Classical Heisenberg spins on the pyrochlore lattice, with J₁, J₂, J₃, J₃′ and J₅

The infinite pyrochlore lattice has sites (0,0,0), (1,1,0), (1,0,1), (0,1,1), repeated with periods (2,2,0), (2,0,2) and (0,2,2), with metric R² = x² + y² + z². Each site has a classical unit vector S in three dimensions, and H = Σ J Sᵢ·Sⱼ, counting each pair once, with couplings labelled by symmetry class.

class | R² | example | pairs per site
1 | 2 | (0,0,0) to (1,1,0) | 3
2 | 6 | (0,0,0) to (2,−1,1) | 6
3 | 8 | (0,0,0) to (−2,2,0), no site at its midpoint | 3
3′ | 8 | (0,0,0) to (2,2,0), a site at its midpoint | 3
5 | 14 | (0,0,0) to (3,2,1) | 12

Bound the ground-state energy per site, E₀, for (J₁, J₂, J₃, J₃′, J₅) = (3, 1, −1, 1, −1), (3, 1, −3, 3, 1), (12, 4, 7, 4, 4) and (−4, 2, 1, −1, −1).

Decimal bounds are rounded outwards (lower ones down, upper ones up). The field that saturates the spins is rounded up, and gaps come from the printed bounds.

The Luttinger–Tisza method relaxes |S| = 1 on every site to ⟨|S|²⟩ = 1 on average. The energy is then a quadratic form in Fourier modes, so E₀ ≥ min λ(k), where λ is the lowest eigenvalue of Λ = ½ Σ J e^(ik·r), summed over the separations r from one sublattice to another. Here k·r = ux + vy + wz, and the sublattices are those of (0,0,0), (0,1,1), (1,0,1) and (1,1,0). The nonzero upper entries are
Λ₁₁ = J₃(cos(2u−2w) + cos(2u−2v) + cos(2v−2w)) + J₃′(cos(2u+2v) + cos(2u+2w) + cos(2v+2w))
Λ₁₂ = J₁ cos(v+w) + J₂(cos(2u+v−w) + cos(2u−v+w)) + J₅(cos(2u+3v+w) + cos(2u+v+3w) + cos(2u−v−3w) + cos(2u−3v−w))
Λ₁₃ = J₁ cos(u+w) + J₂(cos(u+2v−w) + cos(u−2v−w)) + J₅(cos(3u+2v+w) + cos(3u−2v+w) + cos(u+2v+3w) + cos(u−2v+3w))
Λ₁₄ = J₁ cos(u+v) + J₂(cos(u−v+2w) + cos(u−v−2w)) + J₅(cos(3u+v+2w) + cos(3u+v−2w) + cos(u+3v+2w) + cos(u+3v−2w))
Λ₂₂ = J₃(cos(2u+2v) + cos(2u+2w) + cos(2v−2w)) + J₃′(cos(2u−2w) + cos(2u−2v) + cos(2v+2w))
Λ₂₃ = J₁ cos(u−v) + J₂(cos(u+v+2w) + cos(u+v−2w)) + J₅(cos(3u−v+2w) + cos(3u−v−2w) + cos(u−3v+2w) + cos(u−3v−2w))
Λ₂₄ = J₁ cos(u−w) + J₂(cos(u+2v+w) + cos(u−2v+w)) + J₅(cos(3u+2v−w) + cos(3u−2v−w) + cos(u+2v−3w) + cos(u−2v−3w))
Λ₃₃ = J₃(cos(2u+2v) + cos(2u−2w) + cos(2v+2w)) + J₃′(cos(2u+2w) + cos(2u−2v) + cos(2v−2w))
Λ₃₄ = J₁ cos(v−w) + J₂(cos(2u+v+w) + cos(2u−v−w)) + J₅(cos(2u+3v−w) + cos(2u+v−3w) + cos(2u−v+3w) + cos(2u−3v+w))
Λ₄₄ = J₃(cos(2u+2w) + cos(2u−2v) + cos(2v+2w)) + J₃′(cos(2u+2v) + cos(2u−2w) + cos(2v−2w))

Symmetric points of the zone, with some exact eigenvalues, are:
k₁ = (0°, 0°, 0°): 3J₃ + 3J₃′ − J₁ − 2J₂ − 4J₅ (×3), 3J₁ + 6J₂ + 3J₃ + 3J₃′ + 12J₅
k₂ = (90°, 0°, 0°): J₁ − 2J₂ − J₃ − J₃′ − 4J₅ (×2), 2J₂ + 4J₅ − J₁ − J₃ − J₃′ (×2)
k₃ = (90°, 45°, 0°): J₁ − 2J₂ − J₃ − J₃′ (×2), 2J₂ − J₁ − J₃ − J₃′ (×2)
k₄ = (45°, 45°, 45°): 3J₃ − 3J₃′, J₃′ − J₁ − J₃ (×2), 2J₁ − J₃ + J₃′

For (3, 1, −1, 1, −1), in terms of each class's mean C = ⟨Sᵢ·Sⱼ⟩, the energy per site is E = 9C₁ + 6C₂ − 3C₃ + 3C₃′ − 12C₅ ≥ −33. A squared sum of the spins a, b, c, … of a cluster is never negative, and averaging it over the cluster's symmetry images constrains these means. Brackets give the classes of its pairs. Elaborate squares can do better than simple ones, but are listed only where they match the best bound from λ.
On the 6-site cluster a (1,2,−1), b (0,0,0), c (1,1,0), d (2,2,0), e (1,0,1), f (3,1,2) [ac, ad, bc, be, cd, ce in class 1; ab, de, df, ef in 2; cf in 3; ae, bd in 3′; af, bf in 5], ⟨|a + b + c + d + e − f|²⟩ = 6 + 12C₁ − 2C₃ + 4C₃′ − 4C₅, so L₁ = 3 + 6C₁ − C₃ + 2C₃′ − 2C₅ ≥ 0.
On the 4-site cluster a (0,−1,−1), b (0,0,0), c (−2,2,0), d (1,0,1) [ab, bd in 1; ad in 2; bc in 3; ac, cd in 5], L₂ = ⟨|a + b − 2c + d|²⟩ = 7 + 4C₁ + 2C₂ − 4C₃ − 8C₅ ≥ 0.
On a (1,1,0), b (3,3,0), c (1,0,1), d (0,1,1), e (2,0,2) [ac, ad, cd, ce in 1; ae, de in 2; ab in 3′; bc, bd, be in 5], ⟨|c + d + e − a − 2b|²⟩ = 8 + 4C₃′ − 12C₅, so L₃ = 2 + C₃′ − 3C₅ ≥ 0.
On the octahedron a (2,1,−1), b (1,2,−1), c (0,0,0), d (2,2,0), e (1,0,1), f (0,1,1) [ab, ad, bd, ce, cf, ef in 1; ac, ae, bc, bf, de, df in 2; af, be, cd in 3′], ⟨|a + b + c + d + e + f|²⟩ = 6 + 12C₁ + 12C₂ + 6C₃′, so L₄ = 1 + 2C₁ + 2C₂ + C₃′ ≥ 0.
On the tetrahedron a (0,0,0), b (2,3,1), c (3,1,2), d (1,2,3) [bc, bd, cd in 2; ab, ac, ad in 5], ⟨|b + c + d − a|²⟩ = 4 + 6C₂ − 6C₅, so L₅ = 2 + 3C₂ − 3C₅ ≥ 0. So E + 611/56 = (15/14)L₁ + (27/56)L₂ + (15/28)L₃ + (9/28)L₄ + (41/28)L₅ ≥ 0.
In floating point, λ = −1, −5, −1, −6 at the symmetric points. The least found is −8.2250, at k = (40.7°, 40.7°, 0°). A grid of N steps along each reciprocal period misses at most B(2π/N)²/8, where B sums bounds on Λ's second derivatives in those phases. With B = 261/4, the grids N = 8, 64, 8192 (refined only where needed, in interval arithmetic) have the least λ = −8, −8.2210, −8.2250, and so prove E₀ ≥ −13.1, −8.300, −8.2251, in 5 s. The eigenvector there would need |S|² = (2, 0, 0, 2) on the sublattices.
Coplanar spins at azimuth k·r + φ on the site at r (one φ for each sublattice), with k = (0°, 90°, 0°), φ = (0°, 0°, 180°, 180°), all at polar angle 90° (as whenever none is given), have C = (−1/3, 1/3, −1/3, −1/3, 1/3) and E = −5. Coplanar spins with periods (2,0,2), (0,4,0), (4,0,−4), pointing along [−1,0,0] at (0,0,0), (1,1,0), (4,0,0), (3,2,1), (1,2,3), (0,3,3); [1,0,0] at (1,0,1), (2,2,0), (0,2,2), (5,1,0), (5,0,1), (2,3,1); [0,0,−1] at (0,1,1), (3,3,0); [0,0,1] at (4,1,1), (1,3,2), have C = (−1/6, 0, 0, −1/3, 1/3) and E = −13/2. So −8.2251 ≤ E₀ ≤ −13/2. Relative to the size of the upper bound, the gaps were 408% (bonds), 68% (squares) and 27% (Luttinger–Tisza). The lower bound used only ⟨|S|²⟩ = 1, so it holds for every mode. The uniform mode has eigenvalue 3, so at magnetization M, E ≥ −8.2251 + 11.2251M², and a field h ≥ 22.46, which adds −hM, saturates the spins.

For (3, 1, −3, 3, 1), E = 9C₁ + 6C₂ − 9C₃ + 9C₃′ + 12C₅ ≥ −45.
On a (0,0,0), b (1,1,0), c (2,2,0), d (1,0,1), e (3,2,1), f (3,1,2) [ab, ad, bc, bd, ce, ef in 1; be, cd, cf, df in 2; bf, de in 3; ac in 3′; ae, af in 5], ⟨|a − b + c − d + e + f|²⟩ = 6 − 4C₂ − 4C₃ + 2C₃′ + 4C₅, so L₆ = 3 − 2C₂ − 2C₃ + C₃′ + 2C₅ ≥ 0.
On a (−1,0,−1), b (−1,−1,0), c (0,0,0), d (1,1,0), e (1,0,1), f (0,2,2) [ab, ac, bc, cd, ce, de in 1; ad, be, df, ef in 2; ae, bd, cf in 3′; af, bf in 5], ⟨|a + b + c + d + e + f|²⟩ = 6 + 12C₁ + 8C₂ + 6C₃′ + 4C₅, so L₇ = 3 + 6C₁ + 4C₂ + 3C₃′ + 2C₅ ≥ 0.
On the tetrahedron a (2,0,−2), b (2,−2,0), c (0,0,0), d (0,1,1) [cd in 1; ab, ac, bc in 3; ad, bd in 5], L₈ = ⟨|a + b − 2c + d|²⟩ = 7 − 4C₁ − 6C₃ + 4C₅ ≥ 0.
On the regular hexagon a (1,1,0), b (2,2,0), c (1,0,1), d (3,2,1), e (2,0,2), f (3,1,2) [ab, ac, bd, ce, df, ef in 1; ad, ae, bc, bf, cf, de in 2; af, be, cd in 3], ⟨|a − b − c + d + e − f|²⟩ = 6 − 12C₁ + 12C₂ − 6C₃, so L₉ = 1 − 2C₁ + 2C₂ − C₃ ≥ 0.
On a (1,2,−1), b (−1,−1,0), c (0,0,0), d (1,1,0), e (2,0,2) [ad, bc, cd in 1; ac, de in 2; bd, ce in 3′; ab, ae, be in 5], L₁₀ = ⟨|a + b + c + d + e|²⟩ = 5 + 6C₁ + 4C₂ + 4C₃′ + 6C₅ ≥ 0. So E + 1953/104 = (9/4)L₆ + (105/52)L₇ + (63/104)L₈ + (45/52)L₉ + (9/52)L₁₀ ≥ 0.
Here λ = −9, −3, −1, −18 at the symmetric points. The least found is −18, at k₄. With B = 333/4, the grids N = 8, 64, 8192 each have the least λ = −18, and so prove E₀ ≥ −24.5, −18.11, −18.0001, in 0.9 s.
Collinear spins with k = (0°, 180°, 0°), φ = (0°, 180°, 180°, 0°) have C = (−1/3, −1/3, 1, 1, −1/3) and E = −9. Coplanar spins with k = (45°, 45°, 45°), φ = (0°, 0°, 180°, 0°) and polar angles (60°, 180°, 0°, 180°) have C = (−1/4, −1/4, 1, 5/8, −1/4) and E = −81/8. Noncoplanar spins, optimized in the 32-site cell with periods (4,4,0), (4,0,4), (0,4,4) (directions not listed), have C = (0, 0, 1, −1, 0) and E = −18. So −18.0001 ≤ E₀ ≤ −18. The gaps were 150% (bonds), 4.3% (squares) and 0.00056% (Luttinger–Tisza, all from the grid and rounding).

For (12, 4, 7, 4, 4), E = 36C₁ + 24C₂ + 21C₃ + 12C₃′ + 48C₅ ≥ −141.
On the sites of L₃, L₁₁ = ⟨|a + b + c + d + e|²⟩ = 5 + 8C₁ + 4C₂ + 2C₃′ + 6C₅ ≥ 0.
On a (0,0,0), b (1,1,0), c (3,2,1), d (3,1,2), e (1,3,2) [ab, cd in 1; bc, ce in 2; bd, be, de in 3; ac, ad, ae in 5], L₁₂ = ⟨|a + b + c + d + e|²⟩ = 5 + 4C₁ + 4C₂ + 6C₃ + 6C₅ ≥ 0.
On the tetrahedron a (0,−1,−1), b (0,0,0), c (2,2,0), d (2,0,2) [ab in 1; cd in 3; bc, bd in 3′; ac, ad in 5], ⟨|a + b + c + d|²⟩ = 4 + 2C₁ + 2C₃ + 4C₃′ + 4C₅, so L₁₃ = 2 + C₁ + C₃ + 2C₃′ + 2C₅ ≥ 0.
On (3,1,−2), (0,0,0), (2,3,1) [all pairs in class 5], ⟨|a + b + c|²⟩ = 3 + 6C₅, so L₁₄ = 1 + 2C₅ ≥ 0. So E + 153/4 = (7/8)L₁₀ + 2L₁₁ + (25/8)L₁₂ + (9/4)L₁₃ + (15/4)L₁₄ ≥ 0.
Here λ = −3, −23, −15, −15 at the symmetric points. The least found is −24.4729, at k = (90°, 19.6°, 19.6°). With B = 261, the grids N = 8, 64, 8192 have the least λ = −24.3825, −24.4728, −24.4729, and so prove E₀ ≥ −44.6, −24.79, −24.4730, in 6 s. The eigenvector there would need |S|² = (0.53, 0.53, 1.47, 1.47) on the sublattices.
Coplanar spins with k = (90°, −25°, 25°), φ = (0°, 0°, 0°, 180°) have C = (−0.222210, 0.240638, −0.290800, −0.290800, −0.252483) and E ≤ −23.9398. So −24.4730 ≤ E₀ ≤ −23.9398. The gaps were 489% (bonds), 60% (squares) and 2.2% (Luttinger–Tisza).

For (−4, 2, 1, −1, −1), E = −12C₁ + 12C₂ + 3C₃ − 3C₃′ − 12C₅ ≥ −42.
On the sites of L₂, ⟨|b + c − a − d|²⟩ = 4 − 4C₁ + 2C₂ + 2C₃ − 4C₅, so L₁₅ = 2 − 2C₁ + C₂ + C₃ − 2C₅ ≥ 0.
On a (0,−1,−1), b (0,0,0), c (1,1,0), d (−1,2,1), e (−2,0,2) [ab, bc in 1; ac, bd, cd, de in 2; be in 3; ad, ae, ce in 5], ⟨|b + d + e − 2a − c|²⟩ = 8 − 6C₁ + 6C₂ + 2C₃ − 10C₅, so L₁₆ = 4 − 3C₁ + 3C₂ + C₃ − 5C₅ ≥ 0.
On a (1,2,−1), b (0,0,0), c (1,1,0), d (3,2,1), e (2,0,2) [ac, bc in 1; ab, cd, ce, de in 2; ad, be in 3′; ae, bd in 5], L₁₇ = ⟨|c + d + e − a − b|²⟩ = 5 − 4C₁ + 8C₂ − 4C₃′ − 4C₅ ≥ 0. So E + 51/4 = (3/5)L₉ + 3L₁₅ + (3/5)L₁₆ + (3/4)L₁₇ ≥ 0.
Here λ = −12, −4, −8, −10 at the symmetric points. The least found is −12, at k₁. With B = 72, the grids N = 8, 64, 8192 each have the least λ = −12, and so prove E₀ ≥ −17.6, −12.087, −12.0001, in 0.4 s.
Collinear spins with k = (0°, 0°, 0°), φ = (0°, 0°, 0°, 0°) have C = (1, 1, 1, 1, 1) and E = −12. So −12.0001 ≤ E₀ ≤ −12. The gaps were 250% (bonds), 6.3% (squares) and 0.00083% (Luttinger–Tisza, all from the grid and rounding).